Overlapping pair projectors on a graph of six sites and seven bonds

Each site has d states, and Pᵢⱼ projects two sites on the pair state (i,j) = Σₖ|kk⟩/√d. Enclose the lowest eigenvalue E₀ of
  (a) H = −3P₁₂ − 2P₁₃ − 2P₂₃ − P₃₄ − P₃₅ − P₄₆ − P₅₆, with d = 5
  (b) H = −P₁₂ − 3P₁₃ − P₂₃ − 2P₃₄ − 3P₃₅ − P₄₆ − P₅₆, with d = 3
  (c) H = −2P₁₂ − P₁₃ − P₂₃ − 3P₃₄ − 3P₃₅ − 3P₄₆ − 3P₅₆, with d = 3
  (d) H = −2P₁₂ − 3P₁₃ − 3P₂₃ − 2P₃₄ − 2P₃₅ − 2P₄₆ − 2P₅₆, with d = 5

Bounds, including intermediate ones, are rounded outwards (lower ones down, upper ones up). Percentages come from the rounded numbers as printed.

(a) Giving each term its own lowest eigenvalue, E₀ ≥ −11. Two projectors that share a site obey PP′P = P/d², so their ranges overlap by 1/d. Divide each bond's coupling into weights w for its two ends. Around one site, Σ wP is then at most the top eigenvalue of the Gram matrix with diagonal w and other entries √(ww′)/d. That matrix is diagonal plus rank one, so a number λ, no less than any w, is at least that eigenvalue if Σ w/(dλ − (d − 1)w) ≤ 1. Split −H into the left sides of
  (3/2)P₁₂ + P₁₃ ≤ 1.6, as 1.5/2 + 1/4 = 1
  (3/2)P₁₂ + P₂₃ ≤ 1.6, as 1.5/2 + 1/4 = 1
  P₁₃ + P₂₃ + P₃₄ + P₃₅ ≤ 1.6, as 1/4 + 1/4 + 1/4 + 1/4 = 1
  P₄₆ + P₅₆ ≤ 1.2, as 1/2 + 1/2 = 1
So E₀ ≥ −6.

For an upper bound, take a + b with a = (1,2)(3,4)(5,6), b = (1,2)(3,5)(4,6). Two such products, drawn together, form loops, and overlap by d^(loops − pairs). Pᵢⱼ multiplies that by 1 if i and j are an odd number of steps apart on a loop, by 1/d if an even number, and by 1/d² if on different loops. So
  ⟨a|H|a⟩ = −(5 + 6/25) = −131/25
  ⟨a|b⟩ = 1/5, ⟨a|H|b⟩ = −(1/5)(7 + 4/25) = −179/125
  ⟨b|H|b⟩ = −(5 + 6/25) = −131/25
and ⟨H⟩ = [−131/25 + 2·(−179/125) − 131/25]/[1 + 2·(1/5) + 1] = −5.56.

Hence −6 ≤ E₀ ≤ −5.56, a gap of 8.6% of the trial energy's depth below the spectrum's mean (at −11/25).

(b) Term by term, E₀ ≥ −12. Split −H into the left sides of
  P₁₂ + P₁₃ ≤ 4/3, as 1/2 + 1/2 = 1
  2P₁₃ + P₂₃ + 2P₃₄ + 3P₃₅ ≤ 4.24, as 2/8.72 + 1/10.72 + 2/8.72 + 3/6.72 ≤ 0.9985
  P₄₆ + P₅₆ ≤ 4/3, as 1/2 + 1/2 = 1
So E₀ ≥ −518/75 ≥ −6.9067.

For an upper bound, take 2a + b + c with a = (1,2)(3,5)(4,6), b = (1,3)(2,5)(4,6), c = (1,2)(3,4)(5,6). So
  ⟨a|H|a⟩ = −(5 + 7/9) = −52/9
  ⟨a|b⟩ = 1/3, ⟨a|H|b⟩ = −(1/3)(8 + 1/3 + 3/9) = −26/9
  ⟨a|c⟩ = 1/3, ⟨a|H|c⟩ = −(1/3)(8 + 4/9) = −76/27
  ⟨b|H|b⟩ = −(4 + 8/9) = −44/9
  ⟨b|c⟩ = 1/9, ⟨b|H|c⟩ = −(1/9)(11 + 1/3) = −34/27
  ⟨c|H|c⟩ = −(4 + 8/9) = −44/9
and ⟨H⟩ = [4·(−52/9) + 4·(−26/9) + 4·(−76/27) − 44/9 + 2·(−34/27) − 44/9]/[4 + 4·(1/3) + 4·(1/3) + 1 + 2·(1/9) + 1] = −6.55.

Hence −6.9067 ≤ E₀ ≤ −6.55, a gap of 6.8% of the trial energy's depth below the spectrum's mean (at −4/3). Numerically (uncertified) E₀ ≈ −6.6986, so the lower bound has 58% of the slack.

(c) Term by term, E₀ ≥ −16. Split −H into the left sides of
  P₁₂ + (1/2)P₁₃ ≤ 1.1, as 1/1.3 + 0.5/2.3 ≤ 0.9867
  P₁₂ + (1/2)P₂₃ ≤ 1.1, as 1/1.3 + 0.5/2.3 ≤ 0.9867
  (1/2)P₁₃ + (1/2)P₂₃ + 3P₃₄ + 3P₃₅ ≤ 4.19, as 0.5/11.57 + 0.5/11.57 + 3/6.57 + 3/6.57 ≤ 0.9997
  3P₄₆ + 3P₅₆ ≤ 4, as 3/6 + 3/6 = 1
So E₀ ≥ −10.39.

For an upper bound, take a + b with a = (1,2)(3,4)(5,6), b = (1,2)(3,5)(4,6). So
  ⟨a|H|a⟩ = −(8 + 8/9) = −80/9
  ⟨a|b⟩ = 1/3, ⟨a|H|b⟩ = −(1/3)(14 + 2/9) = −128/27
  ⟨b|H|b⟩ = −(8 + 8/9) = −80/9
and ⟨H⟩ = [−80/9 + 2·(−128/27) − 80/9]/[1 + 2·(1/3) + 1] = −92/9 ≤ −10.2222.

Hence −10.39 ≤ E₀ ≤ −10.2222, a gap of 2.0% of the trial energy's depth below the spectrum's mean (at −16/9). Numerically E₀ ≈ −10.2740, so the lower bound has 69% of the slack.

(d) Term by term, E₀ ≥ −16. Split −H into the left sides of
  P₁₂ + P₁₃ ≤ 1.2, as 1/2 + 1/2 = 1
  P₁₂ + P₂₃ ≤ 1.2, as 1/2 + 1/2 = 1
  2P₁₃ + 2P₂₃ + 2P₃₄ + 2P₃₅ ≤ 3.2, as 2/8 + 2/8 + 2/8 + 2/8 = 1
  2P₄₆ + 2P₅₆ ≤ 2.4, as 2/4 + 2/4 = 1
So E₀ ≥ −8.

For an upper bound, take 2a + 2b + c with a = (1,2)(3,4)(5,6), b = (1,2)(3,5)(4,6), c = (1,3)(2,4)(5,6). So
  ⟨a|H|a⟩ = −(6 + 10/25) = −32/5
  ⟨a|b⟩ = 1/5, ⟨a|H|b⟩ = −(1/5)(10 + 6/25) = −256/125
  ⟨a|c⟩ = 1/5, ⟨a|H|c⟩ = −(1/5)(9 + 3/5 + 4/25) = −244/125
  ⟨b|H|b⟩ = −(6 + 10/25) = −32/5
  ⟨b|c⟩ = 1/25, ⟨b|H|c⟩ = −(1/25)(13 + 3/5) = −68/125
  ⟨c|H|c⟩ = −(5 + 11/25) = −136/25
and ⟨H⟩ = [4·(−32/5) + 8·(−256/125) + 4·(−244/125) + 4·(−32/5) + 4·(−68/125) − 136/25]/[4 + 8·(1/5) + 4·(1/5) + 4 + 4·(1/25) + 1] ≤ −7.1806.

Hence −8 ≤ E₀ ≤ −7.1806, a gap of 13% of the trial energy's depth below the spectrum's mean (at −16/25).